Partition function of an Ising ferromagnet on a sawtooth ring of 8 triangles

Spins σ = ±1 on sites a to p have H = −ΣJσσ′ over 24 bonds.
J = 1: ab, ac, ao, ap, bc, cd, ce, de, ef, eg, fg, gh, gi, hi, ij, ik, jk, kl, km, lm, mn, mo, no, op
Bound ln Z at kT = 2.

Bounds are rounded outwards (lower ones down, upper ones up), and the gaps between them come from the printed numbers.

As a trial state, keep only the tree ac, ao, bc, ce, de, eg, fg, gh, gi, ij, ik, kl, mo, no, op. Correlations multiply along it, with t = tanh(1/2) = 0.4621, so the other bonds' J⟨σσ⟩ are: ab via c, t²; ap via o, t²; cd via e, t²; ef via g, t²; hi via g, t²; jk via i, t²; km via igecao, t⁷; lm via kigecao, t⁸; mn via o, t². Gibbs–Bogoliubov adds (7t² + t⁷ + t⁸)/T to 16 ln 2 + 15 ln cosh(1/2), so ln Z ≥ 13.642. Retuning the tree's correlations gives 14.115, with mo moving most, to 0.76.

If a random tree contains each bond with probability ρ, then H is the mean of tree models with couplings J/ρ, and convexity bounds ln Z from above. With the two trees
ab, ao, cd, ce, eg, fg, gh, gi, ij, ik, kl, km, mn, mo, op
ac, ap, bc, cd, de, ef, eg, gi, hi, jk, km, lm, mo, no, op
equally likely, ln Z ≤ 16 ln 2 + 9 ln cosh(1) + 6 ln cosh(1/2) ≤ 15.716. Over all 34,992 spanning trees, ρ is the effective resistance: 7/12 on ac, ao, ce, eg, gi, ik, km, mo; 31/48 on ab, ap, bc, cd, de, ef, fg, gh, hi, ij, jk, kl, lm, mn, no, op. That gives 15.458.

Any n sites can hold Σρ ≤ n − 1, and within that limit the best ρ evens out |J|/ρ. The densest part is the whole graph, with Σ|J| = 24 for 15 tree bonds. So ln Z ≤ 16 ln 2 + 15 ln cosh(4/5) ≤ 15.452, whatever the signs.

Splitting Z by the relative signs of some spins merges them into one, which feels the sum of their fields. Each line bounds one branch's ln Z with its own best ρ, after any constant ΣJσσ′/T among the merged spins.
a = b: field 2c + o + p; 1/2 + 15 ln 2 + ln cosh(1) + 13 ln cosh(21/26) ≤ 15.1775
a = −b: field o + p; −1/2 + 15 ln 2 + 14 ln cosh(3/4) ≤ 13.5130
a = b = p: field 2c + 2o; 1 + 14 ln 2 + 2 ln cosh(1) + 11 ln cosh(9/11) ≤ 14.904
a = b = −p: field 2c; 14 ln 2 + ln cosh(1) + 12 ln cosh(3/4) ≤ 13.238
a = −b = p: field 2o; 14 ln 2 + ln cosh(1) + 12 ln cosh(3/4) ≤ 13.238
a = −b = −p: field 0; −1 + 14 ln 2 + 12 ln cosh(3/4) ≤ 11.804
a = b = p = c: field d + e + 2o; 2 + 13 ln 2 + ln cosh(1) + 11 ln cosh(9/11) ≤ 14.777
a = b = p = −c: field −d − e + 2o; 13 ln 2 + ln cosh(1) + 11 ln cosh(9/11) ≤ 12.777
a = b = −p = c: field d + e; 1 + 13 ln 2 + 12 ln cosh(3/4) ≤ 13.111
a = b = −p = −c: field −d − e; −1 + 13 ln 2 + 12 ln cosh(3/4) ≤ 11.111
a = −b = p = c: field d + e + 2o; 13 ln 2 + ln cosh(1) + 11 ln cosh(9/11) ≤ 12.777
a = −b = p = −c: field −d − e + 2o; 13 ln 2 + ln cosh(1) + 11 ln cosh(9/11) ≤ 12.777
a = −b = −p = c: field d + e; −1 + 13 ln 2 + 12 ln cosh(3/4) ≤ 11.111
a = −b = −p = −c: field −d − e; −1 + 13 ln 2 + 12 ln cosh(3/4) ≤ 11.111
The table sums Z over these branches and those of further splits, giving each its own retuned tree for the lower bound. The spins are picked greedily for the upper bound, in an untimed search. Gaps are relative to ln Z − 16 ln 2, which by enumeration is 3.656.
spins merged | ln Z ≥ | ln Z ≤ | gap | time
ab | 14.217 | 15.351 | 31% | 0.1 s
abp | 14.306 | 15.257 | 26% | 0.2 s
abpc | 14.288 | 15.291 | 27% | 0.4 s
abpcd | 14.373 | 15.197 | 23% | 0.8 s
abpcde | 14.372 | 15.232 | 24% | 1 s
abpcdef | 14.451 | 15.138 | 19% | 2 s
abpcdefg | 14.461 | 15.174 | 20% | 5 s

Of eight rings of 3 bonds, none is frustrated. Enumeration gives the levels −24 (×2), −20 (×16), −16 (×280), −12 (×1456), … and ln Z = 14.746. Bethe's choice ρ = 1 gives 13.973, which the bounds already show to be too low. At other temperatures, without branching, ln Z is bounded as follows.
T | tree ≥ | exact | reweighted ≤
8 | 11.22 | 11.29 | 11.39
4 | 11.69 | 11.95 | 12.26
1 | 24.84 | 24.87 | 25.30
1/2 | 48.69 | 48.70 | 48.72